A ladder of bounds on the lowest ¹A₁, ³B₂ and ¹B₂ levels of He₂H₂⁴⁺ (T shape, R = 1.5 bohr)

Two electrons move in the continuum around fixed nuclei: He(1), He(2) and H(2) are each a distance R from H(1), with He(1) and He(2) opposite and H(2) at right angles to them, where R = 1.5. In atomic units Ĥ = h₁ + h₂ + 1/r₁₂, with h = −∇²/2 − 1/r_H(1) − 2/r_He(1) − 2/r_He(2) − 1/r_H(2). Energies omit the nuclear repulsion, 1/1.5 + 2·2/1.5 + 2·2/2.1213 + 4/3 ≈ 6.552. The point group is C2v, with H(1) at (0, 0, −0.25), He(1) at (0, 1.50, −0.25), He(2) at (0, −1.50, −0.25) and H(2) at (0, 0, 1.25). In each of the sectors ¹A₁ (totally symmetric), ³B₂ (transforming like y) and ¹B₂, the levels are E₀ ≤ E₁ ≤ …, with each multiplet counted once. Enclose E₀.

Bounds are rounded outwards (lower ones and ρ down, upper ones up). Percentage gaps come from the printed numbers.

The simplest bound unites the centres. With the hydrogen-like g_A = −∇²/2 − 6/r_A, h = (1/6)g_H(1) + (1/3)g_He(1) + (1/3)g_He(2) + (1/6)g_H(2), so dropping the repulsion and filling each g's shells gives at least −36 for singlets (1s²) and −22.5 for triplets (1s 2s). The states of h below −0.89 are counted by the eigenvalues above 1 of its Birman–Schwinger kernel. Expanding that in 2024 Sturmians, with a bound on the rest, shows that eigenvalue number 28 is at most 0.989, so there are only 27: 11×a₁ + 7×b₂ + 6×b₁ + 3×a₂. Gaussian orbitals |i⟩ approximate those, and 3×b₂ + 4×a₁ + 2×b₁ + a₂ more allow for correlation. Bounds on their residuals prove h ≥ Σ eᵢ|i⟩⟨i| − 0.89(1 − P), where P projects on all 37. These are the main ones used below, with their radius about the centre of charge, their mean inverse distance from each kind of centre (which shows where they sit) and their e:

orbital | √⟨r²⟩ | ⟨1/r_H(1)⟩ | ⟨1/r_He(1)⟩ | ⟨1/r_H(2)⟩ | e
1a₁ | 1.39 | 1.00 | 0.99 | 0.60 | −4.077
1b₂ | 1.63 | 0.70 | 1.21 | 0.49 | −3.790
2a₁ | 1.53 | 0.93 | 0.84 | 0.91 | −2.944
3a₁ | 1.66 | 0.93 | 0.58 | 0.82 | −2.523
2b₂ | 2.2 | 0.51 | 0.54 | 0.57 | −1.858

¹A₁ has 15·16/2 (a₁⊗a₁) + 10·11/2 (b₂⊗b₂) + 8·9/2 (b₁⊗b₁) + 4·5/2 (a₂⊗a₂) = 221 configurations. ³B₂ has 15·10 (a₁⊗b₂) + 8·4 (b₁⊗a₂) = 182 configurations. ¹B₂ has 15·10 (a₁⊗b₂) + 8·4 (b₁⊗a₂) = 182 configurations. Without repulsion a configuration has its bare energy, the sum of its e. A state with an electron outside P is only known to lie above −4.077 − 0.89 = −4.967, a ceiling on every bound from these orbitals. Bazley's projection restores part of the repulsion: by Cauchy–Schwarz, 1/r₁₂ is at least the operator that is (Q r₁₂ Q)⁻¹ on a set Q of configurations and 0 elsewhere, so that replacement lowers every level.

Alone in Q, a configuration is lifted by 1/⟨r₁₂⟩, which is less than its true ⟨1/r₁₂⟩, while the others stay at their bare energies. The lowest few are:

sector | configuration | bare | ⟨r₁₂⟩ | bare + 1/⟨r₁₂⟩ | ⟨1/r₁₂⟩
¹A₁ | (1a₁)² | −4.077 − 4.077 = −8.154 | 1.763 | −7.59 | 0.791
¹A₁ | (1b₂)² | −3.790 − 3.790 = −7.580 | 1.993 | −7.08 | 0.841
¹A₁ | 1a₁ 2a₁ | −4.077 − 2.944 = −7.021 | 1.780 | −6.46 | 0.858
¹A₁ | 1a₁ 3a₁ | −4.077 − 2.523 = −6.600 | 1.894 | −6.07 | 0.718
³B₂ | 1a₁ 1b₂ | −4.077 − 3.790 = −7.867 | 2.590 | −7.48 | 0.429
³B₂ | 1b₂ 2a₁ | −3.790 − 2.944 = −6.734 | 2.359 | −6.31 | 0.510
³B₂ | 1b₂ 3a₁ | −3.790 − 2.523 = −6.313 | 2.246 | −5.87 | 0.525
³B₂ | 1a₁ 2b₂ | −4.077 − 1.858 = −5.935 | 2.460 | −5.53 | 0.485
¹B₂ | 1a₁ 1b₂ | −4.077 − 3.790 = −7.867 | 1.218 | −7.05 | 1.12
¹B₂ | 1b₂ 2a₁ | −3.790 − 2.944 = −6.734 | 1.750 | −6.16 | 0.836
¹B₂ | 1b₂ 3a₁ | −3.790 − 2.523 = −6.313 | 2.117 | −5.84 | 0.600
¹B₂ | 1a₁ 2b₂ | −4.077 − 1.858 = −5.935 | 2.413 | −5.52 | 0.554

With Q made of all configurations of the lowest orbitals (40 s in all), each sector's first two levels are bounded as follows:

orbitals | size of Q in ¹A₁ | E₀ ≥ | E₁ ≥ | size of Q in ³B₂ | E₀ ≥ | E₁ ≥ | size of Q in ¹B₂ | E₀ ≥ | E₁ ≥
1 | 1 | −7.587 | −7.580 | 0 | −7.867 | −6.734 | 0 | −7.867 | −6.734
2 | 2 | −7.586 | −7.021 | 1 | −7.481 | −6.734 | 1 | −7.046 | −6.734
3 | 4 | −7.581 | −6.905 | 2 | −7.470 | −6.313 | 2 | −7.028 | −6.313
4 | 7 | −7.573 | −6.896 | 3 | −7.465 | −6.283 | 3 | −7.027 | −6.100
6 | 12 | −7.566 | −6.891 | 4 | −7.463 | −6.283 | 4 | −7.022 | −6.100
9 | 18 | −7.566 | −6.878 | 13 | −7.460 | −6.268 | 13 | −7.004 | −6.090
13 | 35 | −7.565 | −6.876 | 26 | −7.459 | −6.261 | 26 | −6.999 | −6.075
27 | 121 | −7.562 | −6.868 | 95 | −7.458 | −6.256 | 95 | −6.990 | −6.067
32 | 175 | −7.560 | −6.860 | 133 | −7.457 | −6.249 | 133 | −6.980 | −6.049
37 | 221 | −7.556 | −6.840 | 182 | −7.455 | −6.242 | 182 | −6.954 | −6.037

For a normalized ψ of K symmetrized correlated Gaussians, λ = ⟨Ĥ⟩ is an upper bound and r = (Ĥ − λ)ψ is the residual. If λ < ρ ≤ E₁, then (Ĥ − E₀)(Ĥ − ρ) ≥ 0, which gives Temple's E₀ ≥ λ − ‖r‖²/(ρ − λ). Even with half its kinetic energy, h is certified to stay above −6.9. So with T the electrons' kinetic energy and any s > 0, Ĥ + c ≥ (T + s)/2 for c = 13.8 + s/2. Dividing the product by Ĥ + c discounts the residual's short wavelengths, and gives the weighted bound E₀ ≥ λ − μ(ρ + c)/(ρ − λ) for a certified μ ≥ 2⟨r|(T + s)⁻¹|r⟩. Both norms are rounded up far enough to cover the rounding of λ.

¹A₁ has ρ = −6.84, s = 2 and c = 14.8:

K | λ | ‖r‖² | μ | Temple's bound | weighted bound | seconds
4 | −7.451 | 5.38 | 0.136 | −16.26 | −9.223 | 0.09
8 | −7.513 | 3.85 | 0.0522 | −13.24 | −8.131 | 0.2
16 | −7.530 | 2.43 | 0.0148 | −11.06 | −7.701 | 0.5
32 | −7.5353 | 1.11 | 0.00276 | −9.14 | −7.5669 | 1.2
64 | −7.53635 | 0.543 | 0.000396 | −8.317 | −7.54088 | 3.9
128 | −7.536481 | 0.197 | 4.36×10⁻⁵ | −7.820 | −7.536980 | 15
256 | −7.5364957 | 0.0793 | 4.98×10⁻⁶ | −7.651 | −7.5365527 | 62

In the last row ρ − λ = 0.6964957, so the weighted bound subtracts 4.98×10⁻⁶·7.96/0.6964957 ≤ 0.0000570.

³B₂ has ρ = −6.242, s = 2 and c = 14.8:

K | λ | ‖r‖² | μ | Temple's bound | weighted bound | seconds
4 | −7.390 | 5.57 | 0.0963 | −12.25 | −8.108 | 0.1
8 | −7.430 | 3.86 | 0.0287 | −10.68 | −7.637 | 0.3
16 | −7.4404 | 1.84 | 0.00653 | −8.98 | −7.4871 | 0.6
32 | −7.44275 | 0.928 | 0.00108 | −8.216 | −7.45045 | 1.6
64 | −7.443138 | 0.374 | 0.000132 | −7.755 | −7.444079 | 4.9
128 | −7.4431832 | 0.137 | 1.35×10⁻⁵ | −7.558 | −7.4432794 | 17
256 | −7.4431876 | 0.0695 | 1.76×10⁻⁶ | −7.5011 | −7.4432002 | 66

In the last row ρ − λ = 1.2011876, so the weighted bound subtracts 1.76×10⁻⁶·8.558/1.2011876 ≤ 0.0000126.

¹B₂ has ρ = −6.037, s = 2 and c = 14.8:

K | λ | ‖r‖² | μ | Temple's bound | weighted bound | seconds
4 | −6.821 | 4.68 | 0.128 | −12.80 | −8.252 | 0.1
8 | −6.871 | 3.22 | 0.0580 | −10.74 | −7.481 | 0.2
16 | −6.891 | 1.99 | 0.0160 | −9.23 | −7.056 | 0.5
32 | −6.8973 | 1.10 | 0.00327 | −8.18 | −6.9307 | 1.7
64 | −6.89854 | 0.499 | 0.000460 | −7.478 | −6.90322 | 4.5
128 | −6.898702 | 0.181 | 5.10×10⁻⁵ | −7.109 | −6.899221 | 15
256 | −6.8987192 | 0.0698 | 6.88×10⁻⁶ | −6.9798 | −6.8987892 | 59

In the last row ρ − λ = 0.8617192, so the weighted bound subtracts 6.88×10⁻⁶·8.763/0.8617192 ≤ 0.0000700.

Here are the lower bounds together. In brackets is each one's gap to the best upper bound, relative to the ionization energy (the ion's ground energy, from a separate trial function, less this level's upper bound: −4.073 + 7.536 = 3.463 for ¹A₁, −4.073 + 7.443 = 3.370 for ³B₂, −4.073 + 6.898 = 2.825 for ¹B₂).

method | ¹A₁ | ³B₂ | ¹B₂
united centres | −36 (822%) | −22.5 (447%) | −36 (1030%)
bare | −8.154 (18%) | −7.867 (13%) | −7.867 (34%)
Bazley, one configuration | −7.587 (1.5%) | −7.481 (1.1%) | −7.046 (5.2%)
Bazley, 37 orbitals | −7.556 (0.56%) | −7.455 (0.35%) | −6.954 (2.0%)
Temple | −7.651 (3.3%) | −7.5011 (1.7%) | −6.9798 (2.9%)
weighted | −7.5365527 (0.0016%) | −7.4432002 (0.00037%) | −6.8987892 (0.0025%)
E₀ ∈ | [−7.5365527, −7.5364957] | [−7.4432002, −7.4431876] | [−6.8987892, −6.8987192]

³B₂ − ¹A₁ is in [0.0932955, 0.0933651], and the first row whose bound on ³B₂ proves that order is "Bazley, one configuration". ¹B₂ − ¹A₁ is in [0.6377065, 0.6378335], and the first row whose bound on ¹B₂ proves that order is "Bazley, one configuration". Adding at least 6.552 for the centres puts ¹A₁ above −0.985, at least 3.015 above separated ground-state He⁺ + He⁺ + H⁺ + H⁺ (−2 − 2 = −4). Adding at least 6.552 for the centres puts ³B₂ above −0.892, at least 3.108 above separated ground-state He⁺ + He⁺ + H⁺ + H⁺. The lowest triplet is ³B₂, as the same methods give ³A₁ ≥ −6.487, ³B₁ ≥ −5.872 and ³A₂ ≥ −5.612. The last trial functions have these means, which are not bounds (Σ runs over the electrons, and equivalent centres are averaged):

state | kinetic energy | r₁₂ | 1/r₁₂ | Σ1/r_H(1) | Σ1/r_He(1) | Σ1/r_H(2)
¹A₁ | 3.292 | 2.43 | 0.493 | 1.766 | 2.105 | 1.137
³B₂ | 3.815 | 2.72 | 0.401 | 1.601 | 2.249 | 1.063
¹B₂ | 3.122 | 1.58 | 0.819 | 1.828 | 1.950 | 1.211